Sharing the kinetic energy among the terms of the potential −2/r − 1/√r in two dimensions

In the continuum in two dimensions, H = −∇² + V(r) (ħ = 1, mass ½), with V(r) = −2/r − 1/√r. Bound the lowest level E for |m| = 1, |m| = 2 and |m| = 4 by splitting H into two one-term problems. Errors, in brackets, are relative to the binding energy.

Bounds are rounded outwards (lower ones down, upper ones up), and the scaled levels ε are rounded down. Errors come from the printed numbers.

Give each term a share x of T = −∇². The lowest level of a sum is at least the sum of the lowest levels, which by scaling are 4ε/x for −2/r and ε/x^(1/3) for −1/√r. Each ε is the level for coefficients of unit size. It depends on λ, where the centrifugal term is (λ² − ¼)/r². For −1/r, ε = −1/(1 + 2λ)². Validated node counts bound ε from below in the other cases. The best shares make ⟨T⟩ equal in the pieces' own ground states. Next, λ²/r² can have its own shares y, so that a piece's kinetic part is proportional to x(−d²/dr² − 1/(4r²)) + yλ²/r², and its own λ is λ√(y/x). The best y make the pieces agree on ⟨1/r²⟩ too. Moments are uncertified, as is a piece's slack, which is its energy in the true state minus its lowest level. Errors are measured from the middle of the true level's interval.

For |m| = 1, λ = 1, and the true level has −1.134509 < E < −1.134508, ⟨T⟩ ≈ 0.767 and ⟨1/r²⟩ ≈ 0.502. With ε = −1/9 and −0.34284, equal shares give −0.889 − 0.432, or E ≥ −1.33 (17%), and ⟨T⟩ ≈ 1.78 and 0.288. Shares 0.761 and 0.239 give −0.58403 − 0.55245, or E ≥ −1.1365 (0.18%), with ⟨T⟩ ≈ 0.767 and 0.771, and ⟨1/r²⟩ ≈ 0.512 and 0.475. With both kinds of share:
term | x | y | own λ | ε | level | ⟨1/r²⟩ | share of slack
−2/r | 0.71 | 0.788 | 1.0535 | −0.103591 | −0.583611 | 0.502 | 30%
−1/√r | 0.29 | 0.212 | 0.85501 | −0.3649 | −0.551283 | 0.501 | 70%
This sums to E ≥ −1.13490 (0.035%), so y removes 80% of the error. The radial function r exp(−½r/b) has ⟨H⟩ ≈ 0.25/b² − 0.6666667/b − 0.553892/√b. At b = 0.571 that is 0.766775 − 1.167542 − 0.733005, so E ≤ −1.13377 (0.065%). The radial function r exp(−½(r/b)^1.1) has ⟨H⟩ ≈ 0.374577/b² − 0.8150002/b − 0.6143896/√b. At b = 0.699 that is 0.766632 − 1.165952 − 0.734861, so E ≤ −1.13418 (0.029%).

For |m| = 2, λ = 2, and the true level has −0.5982411 < E < −0.5982410, ⟨T⟩ ≈ 0.359 and ⟨1/r²⟩ ≈ 0.0707. With ε = −0.04 and −0.248875, equal shares give −0.3200 − 0.3136, or E ≥ −0.634 (6.0%), and ⟨T⟩ ≈ 0.640 and 0.209. Shares 0.667 and 0.333 give −0.239880 − 0.359060, or E ≥ −0.59894 (0.12%), with ⟨T⟩ ≈ 0.360 and 0.359, and ⟨1/r²⟩ ≈ 0.0719 and 0.0686. With both kinds of share:
term | x | y | own λ | ε | level | ⟨1/r²⟩
−2/r | 0.59 | 0.688 | 2.1597 | −0.0353401 | −0.2395939 | 0.0707
−1/√r | 0.41 | 0.312 | 1.7447 | −0.266485 | −0.3587111 | 0.0707
This sums to E ≥ −0.598305 (0.011%), so y removes 91% of the error. The radial function r² exp(−½(r/b)^1.1) has ⟨H⟩ ≈ 0.40611551/b² − 0.509401497/b − 0.4932519/√b. At b = 1.06 that is 0.3614414 − 0.4805674 − 0.4790886, so E ≤ −0.598214 (0.0045%).

For |m| = 4, λ = 4, and the true level has −0.31203801 < E < −0.31203800, ⟨T⟩ ≈ 0.164 and ⟨1/r²⟩ ≈ 0.00900. With ε = −1/81 and −0.170467, equal shares give −0.09877 − 0.21477, or E ≥ −0.3136 (0.50%), and ⟨T⟩ ≈ 0.198 and 0.143. Shares 0.549 and 0.451 give −0.089950 − 0.222287, or E ≥ −0.31224 (0.065%), with ⟨T⟩ ≈ 0.164 and 0.164, and ⟨1/r²⟩ ≈ 0.00910 and 0.00890. With both kinds of share:
term | x | y | own λ | ε | level | ⟨1/r²⟩
−2/r | 0.46 | 0.561 | 4.4174 | −0.010339 | −0.08990435 | 0.00900
−1/√r | 0.54 | 0.439 | 3.6066 | −0.180897 | −0.22214342 | 0.00900
This sums to E ≥ −0.3120478 (0.0031%), so y removes 95% of the error. The radial function r⁴ exp(−½(r/b)^1.1) has ⟨H⟩ ≈ 0.4481506/b² − 0.29738769/b − 0.38074692/√b. At b = 1.65 that is 0.16460995 − 0.18023496 − 0.29641108, so E ≤ −0.3120360 (0.00064%).